Second-order bounds on the dipole moment μ_y of sydnone

Sydnone, C₂H₂N₂O₂, is the planar ring O–N–NH–CH–C(O), numbered 1 to 5 in that order, with O6 on C5. The ring atoms lie on a circle in the yz plane, with z pointing from its centre to O1 and numbers increasing from +z towards +y, and outside bonds are radial. It has O1–N2 = 1.35, N2–N3 = 1.29, N3–C4 = 1.34, C4–C5 = 1.45, C5–O1 = 1.41, C5–O6 = 1.20, N–H = 1.01 and C–H = 1.09 Å. Ĥ is the Coulomb Hamiltonian of 8 π electrons (36 more are frozen) in 6 orbitals: π₁² π₂² π₃² π₄² of Hartree–Fock (RHF) in cc-pVDZ, and the 2 virtual π combinations closest to the STO-3G space. Its rounded integrals define a finite-basis problem, not the continuum one. Energies are in Eh, with totals counted from E(RHF) = −335.411 Eh. The Fock levels are π₁ −0.725 (32% on O1), π₂ −0.573 (38% on N3), π₃ −0.521 (41% on O6), π₄ −0.320 (42% on C4), π₅ 0.133 (35% on N2) and π₆ 0.311 (52% on C5). Percentages are uncertified weights of orbitals on atoms and, below, of vectors in excitations i → a of the RHF determinant (only the largest are listed).

ψ is the lowest of 105 ¹A′ states (in Cs), and A is the dipole moment μ_y, Σqy over all charges q, about the centre of nuclear charge (in D). Operators are projected on these states. Enclose ⟨A⟩ in ψ with a width quadratic in the error of the trial states φ: the normalized Møller–Plesset wavefunctions through a given order. A sharp floor under the second level may be used. Bounds are rounded outwards. Widths are taken from the printed bounds; other table entries, intermediate steps and diagnostics use unrounded values.

As exceptions, shares of the width and ratios quoted in the text come from the printed numbers. The bound s on the sine of φ's angle to ψ is rounded up.

The one-electron matrix of A has the rounded eigenvalues −6.87, −5.37, −1.59, 1.04, 3.79, 9.23, and the frozen electrons add 4.04. Filling the unrounded ones from either end with 4 pairs gives A₋ = −21.6 ≤ A ≤ A₊ = 29. The second ¹A′ level (72% π₄ → π₅), rounded down, is β = 0.187. A verified Cholesky factorization of Ĥ − β plus a rank-one term proves that only ψ lies below it (this step needs the whole matrix, and is not timed below). Let E and a be the means in φ, r = (Ĥ − E)φ, σ = ‖r‖ and f = (A − a)φ. By Temple and Eckart, the sine of φ's angle to ψ is at most s = σ/√(σ² + (β − E)²).

For x ⊥ φ, subtracting [Ĥ, |x⟩⟨φ| − |φ⟩⟨x|] from A leaves ⟨A⟩ unchanged since ψ is an eigenstate (the hypervirial theorem). In φ, the mean becomes a′ = a − 2⟨r, x⟩ and the spread ρ = ‖f − Kx‖, where K is Ĥ − E projected off φ. Splitting ψ along and across φ then puts ⟨A⟩ between a′ ∓ 2sρ + s²(A∓ − a′ ∓ 2σ‖x‖), and solving Kx ≈ f removes the term linear in s.

Order 4 has E = −0.0627 and σ = 0.009427, so s = 0.009427/√(0.009427² + 0.2497²) ≈ 0.0378. It has a = 3.4300, ‖f‖ = 5.587 and ⟨r, f⟩ = 0.0129. On f, K has mean 0.35931 and root mean square 0.38338, so the best multiple is x = (0.35931/0.38338²) f = 2.44 f, with ρ = 5.587×√(1 − (0.35931/0.38338)²) ≈ 1.95. With x minimizing ρ among m vectors f, Kf, …:
m | ms | ρ | ‖x‖ | a′ | 2sρ | lower | upper
0 | – | 5.59 | 0 | 3.4300 | 0.422 | 2.97 | 3.89
1 | 0.1 | 1.95 | 13.7 | 3.3671 | 0.147 | 3.18 | 3.56
2 | 0.5 | 1.01 | 16.4 | 3.3468 | 0.0761 | 3.23 | 3.46
4 | 0.9 | 0.210 | 18.0 | 3.3406 | 0.0159 | 3.28 | 3.40
8 | 1 | 0.0167 | 18.1 | 3.3402 | 0.00126 | 3.302 | 3.379
16 | 2 | 4.41×10⁻⁵ | 18.1 | 3.3401 | 3.33×10⁻⁶ | 3.304 | 3.378

At m = 8 the bounds are 3.3402 − 0.00126 − 0.00142×(24.94 + 0.34) and 3.3402 + 0.00126 + 0.00142×(25.66 + 0.34). The two terms in ρ are then 3.3% of the width, against 92% at m = 0. The last x is 64% π₄ → π₅, 10% π₄ → π₆ and 4.8% π₃ → π₆, and its largest contributions to a′ − a are −0.015 (π₄² → π₅²), −0.015 (π₄ → π₅) and −0.0095 (π₄ → π₆).

Diagonalization gives 3.33959, from which these errors are counted. Each row uses the first m within 15% of its best width, and the last column divides its width by 0.544, the distance from RHF's 3.884 to the uncertified true 3.340 (A₋ or A₊ marks a bound no better than that):
φ | dimension | σ | s | error of a | of the last a′ | width at m = 0 | m used | lower | upper | relative width
RHF | 1 | 0.233 | 0.780 | 0.54 | −0.081 | 51 | 0 | A₋ | A₊ | 93
order 1 | 45 | 0.0865 | 0.340 | 0.49 | −0.0014 | 15 | 4 | −0.3 | 7.1 | 14
order 2 | 105 | 0.0383 | 0.153 | 0.31 | 0.0035 | 4.7 | 4 | 2.6 | 4.1 | 2.8
order 3 | 105 | 0.0186 | 0.0743 | 0.17 | 0.0017 | 2.0 | 8 | 3.19 | 3.49 | 0.55
order 4 | 105 | 0.00943 | 0.0378 | 0.090 | 0.00054 | 0.92 | 8 | 3.302 | 3.379 | 0.14
order 6 | 105 | 0.00251 | 0.0101 | 0.024 | 4.2×10⁻⁵ | 0.24 | 8 | 3.3368 | 3.3426 | 0.011
order 8 | 105 | 0.000644 | 0.00258 | 0.0058 | 3.2×10⁻⁶ | 0.059 | 16 | 3.33943 | 3.33977 | 0.00063

For RHF the commutator gains less than 15%. From order 1 to order 8, s falls 130-fold, the plain width 250-fold and the corrected one 22000-fold. The RHF value, 3.883847, is first excluded by order 3, and order 8 proves that correlation in this space lowers ⟨A⟩ by 0.54407 to 0.54442 D. ⟨A⟩ is positive, as order 2 is the first to prove. Of the uncertified shift, −0.544, changes of occupation (chiefly π₂ −0.026, π₃ −0.028, π₄ −0.093, π₅ +0.119 and π₆ +0.042) supply −0.295. The other −0.249 is off-diagonal, A_pq times the density matrix, with its largest terms from π₄–π₅ (2×3.47×(−0.0234) ≈ −0.16), π₃–π₆ (2×1.94×(−0.0212) ≈ −0.082) and π₂–π₅ (2×1.10×(−0.0340) ≈ −0.075).